Casimir inequalities for the spin-(1, 1, 3/2) Heisenberg comb with two-spin teeth

Each cell n ∈ ℤ has spins aₙ, bₙ and cₙ of lengths 1, 1 and 3/2 (ħ = 1), and

H = Σₙ [4 aₙ·aₙ₊₁ + aₙ·bₙ + 2 bₙ·cₙ].

Bound the ground-state energy per cell, e, in exact rationals by adding angular momenta.

Bounds and percentage ranges are rounded outwards (lower ends down, upper ends up), but a fraction's decimal after ≈ is rounded to the nearest. The gap and percentages come from the printed bounds.

Averaged over n, let x = ⟨aₙ·aₙ₊₁⟩, y = ⟨aₙ·bₙ⟩ and z = ⟨bₙ·cₙ⟩, so that e = 4x + y + 2z. A block here is two groups of spins, with one coupling inside each and one between them. The pairs in a group of total length A add up to [A(A + 1) − Σs(s + 1)]/2, and groups of lengths A ≥ B have a scalar product in [−B(A + 1), AB]. A block's lowest level is a linear inequality on the means, and a linear program combines these.

Single bonds give x ≥ −2, y ≥ −2 and z ≥ −5/2, so e ≥ −8 − 2 − 5 = −15.

Blocks of three spins:
- a₂·(a₁ + a₃) ≥ −1×(2 + 1), so x ≥ −3/2 (the last optimum had −2).
- b₁·(a₁ + c₁) ≥ −1×(5/2 + 1), so y + z ≥ −7/2 (was −9/2).
Then e = 4x + (y + z) + z ≥ −6 − 7/2 − 5/2 = −12. An optimal point is x = −3/2, y = −1, z = −5/2. Such blocks of four, five or six gain nothing in x, y and z alone.

All two-group blocks of up to six among seven consecutive spins (ordered a₁, b₁, c₁, a₂, …), with 15 unknowns, stay at −12.

From above, take products of blocks in which two groups at full length are coupled to their least total spin. The projection theorem gives the moments, and a bond between blocks has their product. Periods of 1, 2 and 3 cells were searched.
- Single spins, repeated every two cells: point a₁, c₁, b₂ up and b₁, a₂, c₂ down. Then x = −1, y = −1 and z = −3/2, so e ≤ −8.
- Pairs, repeated every two cells: couple c₁ with b₁ to total spin ½, pointing up, so that ⟨b₁·c₁⟩ = −5/2, ⟨cᶻ₁⟩ = 5/6 and ⟨bᶻ₁⟩ = −1/3; likewise c₂ with b₂, pointing down; point a₁ up and a₂ down. Then x = −1, y = −1/3 and z = −5/2, so e ≤ −28/3 ≈ −9.3333.
- Up to five spins: nothing lower was found.

Numerically, locally translation-invariant density matrices on 7 spins certify e ≥ −11.342 (2 s for the best cluster tried), and a matrix-product state of bond dimension 32 certifies e ≤ −10.948 (1 s). The gap between the rational bounds −12 and −28/3 is 2.67, about 24% of |e| ≈ 10.948. By the numerical bounds, the rational lower bound's own error is 24 to 40% of that gap.

The matrix-product state has x = −1.3615, y = −0.6022 and z = −2.4499 (uncertified). Its excess over −12, which includes its own error, is the sum of each inequality's slack times its multiplier:

inequality | slack | multiplier | product
x ≥ −3/2 | 0.1385 | 4 | 0.5540
y + z ≥ −7/2 | 0.4479 | 1 | 0.4479
z ≥ −5/2 | 0.0501 | 1 | 0.0501

These products, from the rounded means, add up to 1.0520.